Two-electron density-matrix bounds for quartet CrF₆³⁻, (7e, 8o)

The model geometry, chosen for the quartet, is Oh, with these bond lengths in Å: each Cr–F 1.91. H is the Coulomb Hamiltonian of 7 electrons in the 8 natural orbitals of a ⁴Ag CASSCF/def2-SVP solution, with 37 inner orbitals (10 ag, 2 b₁g, 2 b₂g, 2 b₃g, 7 b₁u, 7 b₂u, 7 b₃u) kept full. This finite model is defined by its integrals in double precision, and its lower bounds say nothing about the continuum.

Orbitals (D2h labels; main atomic weights; outer means beyond the valence shells):
1 (ag): σ(Cr–F); F2/F5 2p 49%, F3/F6 2p 35%
2 (ag): σ(Cr–F); F3/F6 2p 48%, F2/F5 2p 34%
3 (b₁g), 4 (b₂g), 5 (b₃g): Cr 3d
6 (ag): σ*(Cr–F); Cr 3d 78%
7 (ag): σ*(Cr–F); Cr 3d 36%, Cr 4s 22%, non-valence 33%
8 (ag): outer F3/F6 p

The determinant Φ with occupations |22111000⟩ and unpaired spins up lies at −1639.1503 hartree. E is H's lowest quartet eigenvalue, in millihartree (mEh) from there, and −E will be called the correlation energy. How closely does each positivity condition bound E, and what does it forbid?

Energy bounds are rounded outwards (lower ones down, upper ones up). The gaps and percentages that follow come from the printed numbers, and are rounded down where marked ≥.

⟨H⟩ is linear in the one- and two-electron density matrices (the moments), so its minimum under conditions that every state obeys is a lower bound, here certified in interval arithmetic. The minimizing moments are called the optimum. With annihilators a, occupations n = a†a and their total N, ⟨B†B⟩ ≥ 0 for any linear combination B of monomials aa (D), a†a† (Q) or a†a (G). For aaa (T1) or a†aa (T2), the three-electron terms cancel in ⟨B†B + BB†⟩ ≥ 0. With S_z = S = 3/2, the sum rules are ⟨X(N↑ − 5)⟩ = ⟨X(N↓ − 2)⟩ = ⟨XS₊⟩ = 0 for X = 1 or a†a. They fix 10 ↑↑, 10 ↑↓ and 1 ↓↓ electron pairs, and 3, 18 and 15 hole pairs. The 912 distinct moments fill blocks of these sizes.
operators | Ag | B₁g | B₂g | B₃g
D, Q, ΔS_z = 0 | 28 | 12 | 12 | 12
D, Q, ΔS_z = ±1 | 10 | 6 | 6 | 6
G, ΔS_z = 0 | 56 | 24 | 24 | 24
G, ΔS_z = ±1 | 28 | 12 | 12 | 12
T1, ΔS_z = ±1/2 | 68 | 52 | 52 | 52
T1, ΔS_z = ±3/2 | 11 | 15 | 15 | 15
T2, ΔS_z = ±1/2 | 244 | 164 | 164 | 164
T2, ΔS_z = ±3/2 | 68 | 52 | 52 | 52

H couples Φ by V = 88 mEh to a function with occupations |11111110⟩ that lies Δ = 2014 above it, so those two alone reach about Δ/2 − √(V² + Δ²/4) = −3.8. Full CI (312 ⁴Ag functions) gives a state Ψ with the leading weights |22111000⟩ 0.993, |11111110⟩ 0.0022, |21111100⟩ 0.0013, |20111200⟩ 0.0013, |02111020⟩ 0.00060, |20111020⟩ 0.00043 and occupations 1.995, 1.993, 1.000, 1.000, 1.000, 0.007, 0.005, 0.001. Ψ proves E ≤ −11.2479 and is numerically exact, so a lower bound's gap to that is its own slack. Among cheaper upper bounds, CISD (109 functions) gives −11.148, CISDT (213 functions) gives −11.2313 and CISDTQ (288 functions) gives −11.2479, with excitations counted by orbital occupations.

In the ladder, Pauli caps each spin orbital at one electron. An eigenvalue is the least value of a condition's mean square over B with coefficients of norm 1, and the last column has those below −10⁻⁵ of the next two conditions, at each optimum.
conditions | E ≥ | gap | gap over −E | seconds | eigenvalues
D | −1975 | 1963.7521 | 17459% | 1 | Q −2.5, G −10
D+Pauli | −1329 | 1317.7521 | 11716% | 0.9 | Q −1.0, G −3.5
DQ | −21.09 | 9.8421 | 88% | 1.2 | G −0.027, T1 −0.011
DG | −11.656 | 0.4081 | 3.6% | 1.6 | Q −0.00065, T1 −0.0013
DQG | −11.504 | 0.2561 | 2.3% | 1.8 | T1 −0.00048, T2 −0.00079
DQG+T1 | −11.2983 | 0.0504 | 0.45% | 3.3 | T2 −0.00012
DQG+T2 | −11.2486 | 0.0007 | 0.0062% | 21 | –
DQG+T1+T2 | −11.2486 | 0.0007 | 0.0062% | 23 | –

D alone lets orbital 4 [Cr 3d] hold 3.50 electrons, and Pauli closes 33% of the D gap.

The D+Pauli optimum violates Q, for example on orbitals 4, 5 [Cr 3d]. For B = a†₄↑a†₅↑, B†B = (1−n₄↑)(1−n₅↑) = 1 − n₄↑ − n₅↑ + n₄↑n₅↑ has the rounded mean 0.000 in Ψ, but −0.977 in that optimum. In all, Q closes 99.3% of the D+Pauli gap. Imposing this inequality alone gives E ≥ −1319, or 0.8% of the gain from Q. All of Q on these 2 orbitals gives E ≥ −1278, or 3.9% of that gain.

The DQ optimum violates G, for example on orbitals 6, 7 [σ*(Cr–F)]. Take B₁ = a†₆↑a₇↓ and B₂ = a†₇↑a₆↓.
rounded mean of | Ψ | DQ
B₁†B₁ = (1−n₆↑)n₇↓ = n₇↓ − n₆↑n₇↓ | 0.0012 | −0.0004
B₂†B₂ = n₆↓(1−n₇↑) = n₆↓ − n₆↓n₇↑ | 0.0020 | −0.0005
B₁†B₂ = a†₇↓a₆↑a†₇↑a₆↓ = −a†₇↑a†₇↓a₆↓a₆↑ | −0.0011 | −0.0028
The last column's −0.0005 for B₂ is already impossible, and the cross term makes it worse. For B = B₁ + B₂, ⟨B†B⟩ = −0.0004 − 0.0005 − 2×0.0028 = −0.0065, against 0.0010 in Ψ. In all, G closes 97% of the DQ gap. Imposing this 2×2 block alone gives E ≥ −20.37, or 7.5% of the gain from G. All of G on these 2 orbitals gives E ≥ −20.00, or 11% of that gain.

The DG optimum violates Q, for example on orbitals 3 [Cr 3d] and 6 [σ*(Cr–F)]. For B = a†₃↑a†₆↑, B†B = (1−n₃↑)(1−n₆↑) = 1 − n₃↑ − n₆↑ + n₃↑n₆↑ has the mean 0.0001 in Ψ, but −0.0005 in that optimum. In all, Q closes 37% of the DG gap. Imposing this inequality alone gives E ≥ −11.652, or 2.6% of the gain from Q. All of Q on these 2 orbitals gives E ≥ −11.652, or 2.6% of that gain.

The DQG optimum violates T1, for example on orbitals 1, 2 [σ(Cr–F)], 6 [σ*(Cr–F)] and 8 [outer F3/F6 p]. Take B₁ = a₆↑a₂↑a₁↑ and B₂ = a₈↑a₂↑a₁↑ (braces are anticommutators).
rounded mean of | Ψ | DQG
{B₁†, B₁} = n₁↑n₂↑n₆↑ + (1−n₁↑)(1−n₂↑)(1−n₆↑) = 1 − n₁↑ − n₂↑ − n₆↑ + n₁↑n₂↑ + n₁↑n₆↑ + n₂↑n₆↑ | 0.00058 | 0.00068
{B₂†, B₂} = n₁↑n₂↑n₈↑ + (1−n₁↑)(1−n₂↑)(1−n₈↑) | 0.00015 | 0.00002
{B₁†, B₂} = [n₁↑n₂↑ − (1−n₁↑)(1−n₂↑)]a†₆↑a₈↑ = −(1 − n₁↑ − n₂↑)a†₆↑a₈↑ | 0.00016 | 0.00036
In the last column the cross term's size exceeds the Cauchy–Schwarz limit √(0.00068×0.00002) = 0.00012. For B = B₁ − 2B₂, ⟨B†B + BB†⟩ = 0.00068 + 4×0.00002 − 4×0.00036 = −0.00068, against 0.00054 in Ψ. In all, T1 closes 80% of the DQG gap. Imposing this 2×2 block alone gives E ≥ −11.498, or 2.9% of the gain from T1. All of T1 on these 4 orbitals gives E ≥ −11.470, or 17% of that gain.

The DQG optimum violates T2, for example on orbitals 1 [σ(Cr–F)] and 5 [Cr 3d]. For B = a†₁↓a₅↓a₅↑, {B†, B} = (1−n₁↓)n₅↑n₅↓ + n₁↓(1−n₅↑)(1−n₅↓) = n₁↓ − n₁↓n₅↑ − n₁↓n₅↓ + n₅↑n₅↓ has the rounded mean 0.00000 in Ψ, but −0.00009 in that optimum. In all, T2 closes 99.7% of the DQG gap. Imposing this inequality alone gains next to nothing. All of T2 on these 2 orbitals gains next to nothing.

The DQG+T1 optimum violates T2, for example on orbitals 3 [Cr 3d] and 7 [σ*(Cr–F)]. For B = a†₇↓a₃↓a₃↑, {B†, B} = n₃↑n₃↓(1−n₇↓) + (1−n₃↑)(1−n₃↓)n₇↓ = n₇↓ + n₃↑n₃↓ − n₃↑n₇↓ − n₃↓n₇↓ has the rounded mean 0.000000 in Ψ, but −0.000017 in that optimum. In all, T2 closes 99% of the DQG+T1 gap. Imposing this inequality alone gains next to nothing. All of T2 on these 2 orbitals gains next to nothing.

The optima's moments, here and above, are uncertified. In this selection, n with no arrow counts both spins, and S is an orbital's spin.
rounded mean of | Ψ | DQG+T1+T2 | DQG+T1 | DQG | DQ
n₁ | 1.995 | 1.995 | 1.995 | 1.995 | 1.991
n₂ | 1.993 | 1.993 | 1.993 | 1.992 | 1.989
n₃ | 1.000 | 1.000 | 1.000 | 1.000 | 0.999
n₄ | 1.000 | 1.000 | 1.000 | 1.000 | 1.000
n₅ | 1.000 | 1.000 | 1.000 | 1.000 | 0.999
n₆ | 0.007 | 0.007 | 0.007 | 0.007 | 0.010
n₇ | 0.005 | 0.005 | 0.005 | 0.005 | 0.009
n₈ | 0.001 | 0.001 | 0.001 | 0.001 | 0.002
a†₆↑a†₆↓a₂↓a₂↑ | −0.036 | −0.036 | −0.036 | −0.038 | −0.053
a†₇↑a†₇↓a₁↓a₁↑ | −0.024 | −0.024 | −0.025 | −0.027 | −0.054
a†₇↑a†₇↓a₂↓a₂↑ | −0.021 | −0.021 | −0.021 | −0.021 | −0.030
S₃·S₄ | 0.250 | 0.250 | 0.250 | 0.250 | 0.247
S₄·S₅ | 0.250 | 0.250 | 0.250 | 0.250 | 0.249

So −11.2486 ≤ E ≤ −11.2479. CISD provably holds at least 11.148/11.504 ≥ 96.9% of the correlation energy by DQG, and 11.148/11.2486 ≥ 99.1% by DQG+T1+T2.